Bounds from closed walks for the Hubbard model on the body-centred cubic lattice at n = 1

Spin-½ electrons move on an infinite three-dimensional lattice. The bond vectors, in the lattice basis, are (1,0,0), (0,1,0), (0,0,1), (1,1,1). Each site has eight bonds.

  H = −Σ_bonds t T_ij + Σ_sites U d_i,

with T_ij = Σ_σ (c†_iσ c_jσ + h.c.), n_i = n_i↑ + n_i↓ and d_i = n_i↑ n_i↓. Here t = 1 and U = 4. There is n = 1 electron per site, and e is the ground-state energy per site. What do closed walks prove about e and ⟨d⟩?

Bounds are rounded outwards (lower ones down, upper ones up). Gaps come from the printed bounds.

The Langer–Mattis bound. The lattice is bipartite, so averaging over particle–hole conjugation makes every ⟨n_iσ⟩ = ½. Then b_iσ = (2n_i,−σ − 1)c_iσ has {b, b†} = 1 and ⟨{c, b†}⟩ = 0, so c and b obey Pauli's principle as two orbitals would. Since d = (c†b + b†c)/4 + n_σ/2, H is quadratic in them apart from U/4 per site, and a level ε of the hopping matrix gives the block [[ε, 0.5], [0.5, 0]] for each spin. Filling the negative levels gives
  e ≥ 1 − avg √(ε² + 1),
where avg is the mean over that matrix's spectrum. The Fermi sea in a staggered magnetic field ±Δ has ⟨d_i⟩ = ¼ − m_i², m_i being its staggered shift of ⟨n_i↑⟩. With |U|m² ≥ 2Δm − Δ²/|U|,
  e ≤ 1 + Δ²/4 − avg √(ε² + Δ²).

The band is ε = −2 cos k₁ − 2 cos k₂ − 2 cos k₃ − 2 cos(k₁ + k₂ + k₃). Let w count the walks of j steps to each site. Then Σw², averaged over the start, is M_2j = avg ε^2j.
  From the origin, by j:
    1: 1 on (−1,−1,−1), (−1,0,0), (0,−1,0), (0,0,−1), (0,0,1), (0,1,0), (1,0,0), (1,1,1). Σw² = 8.
    2: 8 on (0,0,0); 4 on 6 sites; 2 on 12 sites; 1 on 8 sites. Σw² = 216.
    3: 27 on 8 sites; 9 on 24 sites; 3 on 24 sites; 1 on 8 sites. Σw² = 8000.
    4: 216 on (0,0,0); 144 on 6 sites; 96 on 12 sites; 64 on 8 sites; 36 on 6 sites; 24 on 24 sites; 16 on 24 sites; 6 on 12 sites; 4 on 24 sites; 1 on 8 sites. Σw² = 343000.
    5: 1000 on 8 sites; 500 on 24 sites; 250 on 24 sites; 125 on 8 sites; 100 on 24 sites; 50 on 48 sites; 25 on 24 sites; 10 on 24 sites; 5 on 24 sites; 1 on 8 sites. Σw² = 16003008.
    6: 8000 on (0,0,0); 6000 on 6 sites; 4500 on 12 sites; 3375 on 8 sites; 2400 on 6 sites; 1800 on 24 sites; 1350 on 24 sites; 720 on 12 sites; 540 on 24 sites; 400 on 6 sites; 300 on 24 sites; 225 on 24 sites; 216 on 8 sites; 120 on 24 sites; 90 on 48 sites; 36 on 24 sites; 20 on 12 sites; 15 on 24 sites; 6 on 24 sites; 1 on 8 sites. Σw² = 788889024.
So M_2 = 8, M_4 = 216, M_6 = 8000, M_8 = 343000, M_10 = 16003008 and M_12 = 788889024.

In x = ε², the square root has negative even derivatives and positive odd ones. So Gauss's quadrature overestimates its mean, and Radau's, with an extra node at x = 0, underestimates it.
  One Gauss node, at M_2: e ≥ 1 − √(8 + 1) ≥ −2.0000.
  One Radau node, at M_4/M_2 = 27 with weight M_2²/M_4 = 8/27, and Δ = 1.6: 1 + 0.64 − (19/27) × 1.6 − (8/27)√(27 + 2.56) gives e ≤ −1.0968.
More nodes are zeros of the orthogonal polynomials P_(j+1) = εP_j − a_j P_(j−1), with a_j = 8, 19, 271/19, 89161/5149, ≈15.008, ≈16.834. Numbers marked ≈ are rounded from exact fractions, which the later steps use. An equation with ≈ has rounded coefficients, and the nodes solve the exact one. Each sum is of weight × square root, and its bound is certified from unrounded values.
  Gauss, to M_6: 19x² − 784x + 2168 = 0 at 2.980608 and 38.282550; 0.857815 × 1.995146 + 0.142185 × 6.267579 ≈ 2.602622, so e ≥ −1.6027.
  Radau, to M_8, Δ = 1.43: 271x² − 15875x + 157625 = 0 at 12.66912 and 45.91021; 0.56565 × 1.43000 + 0.35922 × 3.83589 + 0.07513 × 6.92496 ≈ 2.70708, so e ≤ −1.1958.
  Gauss, to M_10: x³ − 73.588x² + 1200.9x − 1712.5 ≈ 0 at 1.57469, 21.55197 and 50.46094; 0.74485 × 1.60458 + 0.20921 × 4.74889 + 0.04594 × 7.17363 ≈ 2.51824, so e ≥ −1.5183.
  Radau, to M_12, Δ = 1.36: x³ − 90.422x² + 2187.1x − 11504 ≈ 0 at 7.26891, 29.49501 and 53.65806; 0.48145 × 1.36000 + 0.36027 × 3.01969 + 0.12878 × 5.59863 + 0.02950 × 7.45035 ≈ 2.68345, so e ≤ −1.2210.
Walks of 16 steps give −1.4908 ≤ e ≤ −1.2294, and of 24 steps give −1.4756 ≤ e ≤ −1.2337, and of 32 steps give −1.4725 ≤ e ≤ −1.2345, in 0.2 s. By Radau's rule the lower formula is at most −1.4708.

Anderson's bound instead spreads one cell of H − μN over equivalent terms of an operator h on the sites 000 001 011 101 111 112, numbered from 1, and takes its lowest level over all particle numbers. Sites are named by position, so 100 is the site at (1,0,0). The best weights, at μ = 2, round to
  h = −4(T_12 + T_15 + T_23 + T_24 + T_26 + T_35 + T_45 + T_56)/8 + 4(d_2 + d_5)/2 − 2(n_2 + n_5)/2.
With 0, 1, 2, … electrons the lowest levels are about 0.00, −2.00, −3.75, −4.201, −4.201, −4.201, −4.201, −4.201, −4.201, −4.201, −3.75, −2.00, 0.00. The proved minimum gives e ≥ −4.2015 + 2 = −2.2015.
Below, U varies, and the best bounds' gap is relative to |upper bound|.
U | Langer–Mattis | cluster | upper bound | gap
1 | −1.8851 | −2.6496 | −1.7904 | 5.3%
2 | −1.7183 | −2.4866 | −1.5810 | 8.7%
4 | −1.4725 | −2.2015 | −1.2345 | 19%
8 | −1.1458 | −1.7588 | −0.8189 | 40%
16 | −0.7787 | −1.2007 | −0.4685 | 66%
The cluster is better in no row. At large U the two formulas tend to −16/|U| and −8/|U|.

Thus, at U = 4, −1.4725 ≤ e ≤ −1.2345. The lower bound comes from walks of 32 steps, by a separate certificate that is not shown. Since e is concave in U with slope ⟨d⟩, the chord to U = 16 gives ⟨d⟩ ≥ (−0.7787 + 1.2345)/12 ≥ 0.037, and that to U = 1 gives ⟨d⟩ ≤ (−1.2345 + 1.8851)/3 ≤ 0.217. Uncertified, the 32-step lower bound's slope is 0.104.